A Schur complement for the five-state quantum Potts model on an open chain of three sites

The bonds ⟨ij⟩ are 1–2, 2–3. Each site has one of five colours. A bond with equal colours has energy J, and each change of one site's colour has amplitude −h. Enclose the lowest eigenvalue E₀ for
  (a) J = 3; h = 2 on site 2 and 3 elsewhere
  (b) J = −3; h = 1 on site 2 and 3 elsewhere
  (c) J = −6; h = 1 on site 2 and 3 elsewhere

Bounds, including intermediate ones, are rounded outwards (lower ones down, upper ones up). Percentages come from the rounded numbers as printed.

(a) No off-diagonal element is positive, so by Perron–Frobenius some ground state is nonnegative and has every symmetry. Up to the site permutation (1 3), and renaming the colours, the amplitudes (with their weights) are ψ₁ on AAA (5), ψ₂ on AAB (40), ψ₃ on ABA (20), ψ₄ on ABC (60). The weight w counts the configurations that share an amplitude. H is symmetric for the squared norm Σ wψ², and ⟨H⟩ = Σ wψ(Hψ)/Σ wψ². On the amplitudes, H acts as
  (Hψ)₁ = 6ψ₁ − 24ψ₂ − 8ψ₃
  (Hψ)₂ = −3ψ₁ − 8ψ₂ − 3ψ₃ − 15ψ₄
  (Hψ)₃ = −2ψ₁ − 6ψ₂ − 6ψ₃ − 18ψ₄
  (Hψ)₄ = −10ψ₂ − 6ψ₃ − 16ψ₄

Single out ψ₄, which has the lowest diagonal entry. Call its index a, and write Hₐₖ for the coefficient of ψₖ in (Hψ)ₐ. The block Q of the other amplitudes has no positive off-diagonal element. So for any positive vector u, it exceeds the diagonal matrix of the ratios dₖ = (Qu)ₖ/uₖ by a sum of squares. Eliminating those amplitudes then proves H ≥ E, if E is below every dₖ and Σₖ HₐₖHₖₐ/(dₖ − E) ≤ Hₐₐ − E. With u = (1, …, 1) the ratios are −26, −14, −14, and E = −31.1 passes:
  150/(−14 + 31.1) + 108/(−14 + 31.1) ≤ 15.0878 ≤ −16 + 31.1 = 15.1.

With u = (29, 32, 36) the ratios are −882/29, −451/32, −233/18, and E = −30.93 passes:
  150/(−451/32 + 30.93) + 108/(−233/18 + 30.93) ≤ 14.9142 ≤ −16 + 30.93 = 14.93.

For an upper bound, ψ = (6, 6, 7, 7) has Hψ = (−164, −192, −216, −214) and ⟨H⟩ = (−4920 − 46080 − 30240 − 89880)/(180 + 1440 + 980 + 2940) = −8556/277 ≤ −30.8880. Second-order perturbation theory, Hₐₐ − Σₖ HₐₖHₖₐ/(Hₖₖ − Hₐₐ), gives −16 − 75/4 − 54/5 = −45.55, provably too low.

Hence −30.93 ≤ E₀ ≤ −30.8880, a gap of 0.14% of the trial energy's depth below the best unsymmetrized configuration (at 0). Numerically (uncertified) E₀ ≈ −30.9073, so the lower bound has 54% of the slack.

(b) Now
  (Hψ)₁ = −6ψ₁ − 24ψ₂ − 4ψ₃
  (Hψ)₂ = −3ψ₁ − 13ψ₂ − 3ψ₃ − 12ψ₄
  (Hψ)₃ = −ψ₁ − 6ψ₂ − 3ψ₃ − 18ψ₄
  (Hψ)₄ = −8ψ₂ − 6ψ₃ − 14ψ₄

Single out ψ₄. With u = (33, 28, 24) the ratios are −322/11, −535/28, −91/8, and E = −29.37 passes:
  96/(−535/28 + 29.37) + 108/(−91/8 + 29.37) ≤ 15.3558 ≤ −14 + 29.37 = 15.37.

For an upper bound, ψ = (7, 6, 5, 5) has Hψ = (−206, −174, −148, −148) and ⟨H⟩ = (−7210 − 41760 − 14800 − 44400)/(245 + 1440 + 500 + 1500) ≤ −29.3541. Second-order perturbation theory gives −14 − 96 − 108/11 ≈ −119.818, provably too low.

Hence −29.37 ≤ E₀ ≤ −29.3541, a gap of 0.068% of the trial energy's depth below the best unsymmetrized configuration (at −6). Numerically E₀ ≈ −29.3577, so the lower bound has 77% of the slack.

(c) Now
  (Hψ)₁ = −12ψ₁ − 24ψ₂ − 4ψ₃
  (Hψ)₂ = −3ψ₁ − 16ψ₂ − 3ψ₃ − 12ψ₄
  (Hψ)₃ = −ψ₁ − 6ψ₂ − 3ψ₃ − 18ψ₄
  (Hψ)₄ = −8ψ₂ − 6ψ₃ − 14ψ₄

Single out ψ₂. With u = (1, …, 1) the ratios are −16, −22, −20, and E = −31.23 passes:
  72/(−16 + 31.23) + 18/(−22 + 31.23) + 96/(−20 + 31.23) ≤ 15.2263 ≤ −16 + 31.23 = 15.23.

With u = (2, 1, 1) the ratios are −14, −23, −20, and E = −31.1 passes:
  72/(−14 + 31.1) + 18/(−23 + 31.1) + 96/(−20 + 31.1) ≤ 15.0814 ≤ −16 + 31.1 = 15.1.

For an upper bound, ψ = (6, 4, 3, 3) has Hψ = (−180, −127, −93, −92) and ⟨H⟩ = (−5400 − 20320 − 5580 − 16560)/(180 + 640 + 180 + 540) = −2393/77 ≤ −31.0779. Second-order perturbation theory gives −16 − 18 − 18/13 − 48 ≈ −83.385, provably too low.

Hence −31.1 ≤ E₀ ≤ −31.0779, a gap of 0.12% of the trial energy's depth below the best unsymmetrized configuration (at −12). Numerically E₀ ≈ −31.0912, so the upper bound has 60% of the slack.